Moment hierarchy for the spin-1 Heisenberg model on the checkerboard lattice, J = (1, 1)

Spins 1 sit on the infinite checkerboard lattice (a square lattice with both diagonals in every other square). Its 2D cell has two sites (A1, A2), and A2(1,0) is A2 shifted by (1,0) cells. Each cell's six bonds form two symmetry classes:
class 1, J₁ = 1: A1–A2, A1–A2(1,0), A1–A2(0,1), A1–A2(1,1) (making a connected net)
class 2, J₂ = 1: A1–A1(0,1), A2–A2(1,0) (making chains)
H = Σ J Sᵢ·Sⱼ counts each bond once, with ħ = 1. Bound the ground-state energy per site, e.

Bounds and proved ranges are rounded outwards (lower ends down, upper ends up), and a tiny safety margin can shift even round values. Gaps and percentages come from the printed numbers.

Let c₁, c₂ be the means of ⟨S·S⟩ over each class. Then e = 2c₁ + c₂. Adding angular momenta shows 4c₁ + 2c₂ ≥ −4 on a tetrahedron (A1, A2, A1(0,−1), A2(1,0)). Multiplying by 0.5 gives e ≥ −2.0000.

Any state bounds e from above. These repeat a unit along the given cell vectors, perhaps with commuting or disjoint gates on top, so that interval arithmetic can evaluate them on the infinite lattice.
optimized unit | repeated by | e ≤
two unentangled spins | (1,0) (0,1) | −1 + 10⁻⁶
two spins with 6 commuting gates exp(−iθSᶻSᶻ), one a bond, in local axes | (1,0) (0,1) | −1.3534
one 10-site cluster | (2,−1) (1,2) | −1.3797
two 10-site clusters joined by five 3-site gates | (3,2) (2,−2) | −1.4753

The matrix ⟨P†Q⟩ over any list of operators is positive semidefinite in every state. A ground state averaged over symmetries keeps its energy, so entries can be equated under translations and 8 point operations, and many vanish or coincide by spin symmetries and time reversal. Optimizing over the remaining entries, or moments, is a semidefinite program, whose dual certificate is verified in interval arithmetic. The list is centred on A1, with 1 included, and reach is the sum of an operator's sites' distances from the centre, in bonds. For example, with A1, A2, A1(0,1) as sites 0 to 2, the matrix's real part, summed over components, includes
P \ Q | S₀ | S₁ | S₂ | iS₀×S₁ | iS₀×S₂
S₀ | 2 | c₁ | c₂ | −c₁ | −c₂
S₁ | c₁ | 2 | ⟨S₁·S₂⟩ | c₁ | 0
S₂ | c₂ | ⟨S₁·S₂⟩ | 2 | 0 | c₂
iS₀×S₁ | −c₁ | c₁ | 0 | 4 − c₁ − ⟨(S₀·S₁)²⟩ | 2⟨S₁·S₂⟩ − Re⟨(S₀·S₁)(S₀·S₂)⟩
iS₀×S₂ | −c₂ | 0 | c₂ | 2⟨S₁·S₂⟩ − Re⟨(S₀·S₁)(S₀·S₂)⟩ | 4 − c₂ − ⟨(S₀·S₂)²⟩

rung | operators added (how many) | moments | e ≥ | relative gap to −1.4753 | uncertified c₁, c₂ | seconds
1 | Sᵢ to reach 1 (7) | 6 | −2.0001 | 36% | −0.67, −0.67 | <0.1
2 | Sᵢ to reach 3 (47) | 38 | −2.0001 | 36% | −0.63, −0.73 | <0.1
3 | Sᵢ·Sⱼ on bonds to reach 5 (86) | 189 | −2.0001 | 36% | −0.65, −0.69 | 0.1
4 | Sᵢ×Sⱼ on bonds to reach 5 (86) | 466 | −1.6733 | 13% | −0.59, −0.49 | 0.6
5 | rank-2 SᵢSⱼ on bonds to reach 5 (86) | 466 | −1.6733 | 13% | −0.59, −0.49 | 0.8
6 | products of spins two steps apart to reach 2 (75) | 1146 | −1.6651 | 13% | −0.59, −0.48 | 3
7 | three-spin products to reach 2 (60) | 1355 | −1.6140 | 9.4% | −0.60, −0.42 | 3
8 | Sᵢ·Sⱼ on bonds to reach 6 (116); products of spins two steps apart to reach 4 (381); three-spin products to reach 4 (292) | 6830 | −1.6006 | 8.5% | −0.63, −0.35 | 140
Rank 2 is the symmetric traceless part of the tensor product, and pairs two steps apart get all three products. Three-spin products live on connected triples, as Sᵢ(Sⱼ·Sₖ) and Sᵢ·(Sⱼ×Sₖ).

Starting from rung 7's −1.6140, each group of operators is either dropped or extended by one shell, and the extensions' gains were used to choose rung 8:
operators | e ≥ if dropped | next reach (how many) | moments | e ≥ if extended
Sᵢ | −1.6676 | 4 (79) | 1654 | −1.6140
Sᵢ·Sⱼ on bonds | −1.6338 | 6 (116) | 1478 | −1.6137
Sᵢ×Sⱼ on bonds | −1.6928 | 6 (116) | 1599 | −1.6140
rank-2 SᵢSⱼ on bonds | −1.6140 | 6 (116) | 1722 | −1.6140
products of spins two steps apart | −1.6151 | 3 (207) | 1979 | −1.6119
three-spin products | −1.6651 | 3 (140) | 2074 | −1.6029
Dropping Sᵢ×Sⱼ on bonds costs most, 0.0788 or 57% of that rung's gap. Of the extensions that were run, that of three-spin products gains most, 0.0111 or 8.0% of that rung's gap.

Rung 8 raises the −2.0000 worked out above to −1.6006, with a separate certificate that isn't printed. So −1.6006 ≤ e ≤ −1.4753, which is 0.4753 to 0.6006 below the unentangled state's −1. Diagonalizing 12 sites with periods (2,−2) (1,2) gives an uncertified −1.5861. Minimizing and maximizing a mean under rung 7 and e ≤ −1.4753 bounds it too.
symmetry-averaged mean | rung 8, uncertified | best trial state | proved range
c₁ | −0.627 | −0.740 | −1.179 to −0.021
c₂ | −0.346 | 0.005 | −1.433 to 0.882
S·S on A1–A1(1,0) (2 steps) | 0.235 | not run | −0.908 to 0.918
S·S on A1–A1(1,1) (2 steps) | 0.139 | not run | −0.918 to 0.879
S·S on A1–A1(2,0) (3 steps) | 0.041 | not run | ≥ −1.395
S·S on A1–A2(−1,−1) (3 steps) | −0.158 | not run | ≥ −1.315
S·S on A1–A1(2,2) (4 steps) | 0.164 | not run | not run

At other values of J₂, rung 7 and a state with commuting gates, its repeating unit and angles chosen afresh for each row, give these bounds, beside the rung's uncertified means:
J₂ | e ≥ | e ≤ | relative gap | c₁ | c₂ | S·S on A1–A1(1,0)
0.25 | −2.1367 | −2.0327 | 5.1% | −1.18 | 0.87 | 0.88
0.5 | −1.9236 | −1.8030 | 6.7% | −1.17 | 0.83 | 0.84
0.75 | −1.7280 | −1.5763 | 9.6% | −1.13 | 0.72 | 0.75
1.25 | −1.8908 | −1.6486 | 15% | −0.13 | −1.31 | 0.01
1.5 | −2.2272 | −1.9569 | 14% | −0.08 | −1.37 | 0.01
2 | −2.9245 | −2.5849 | 13% | −0.05 | −1.41 | 0.003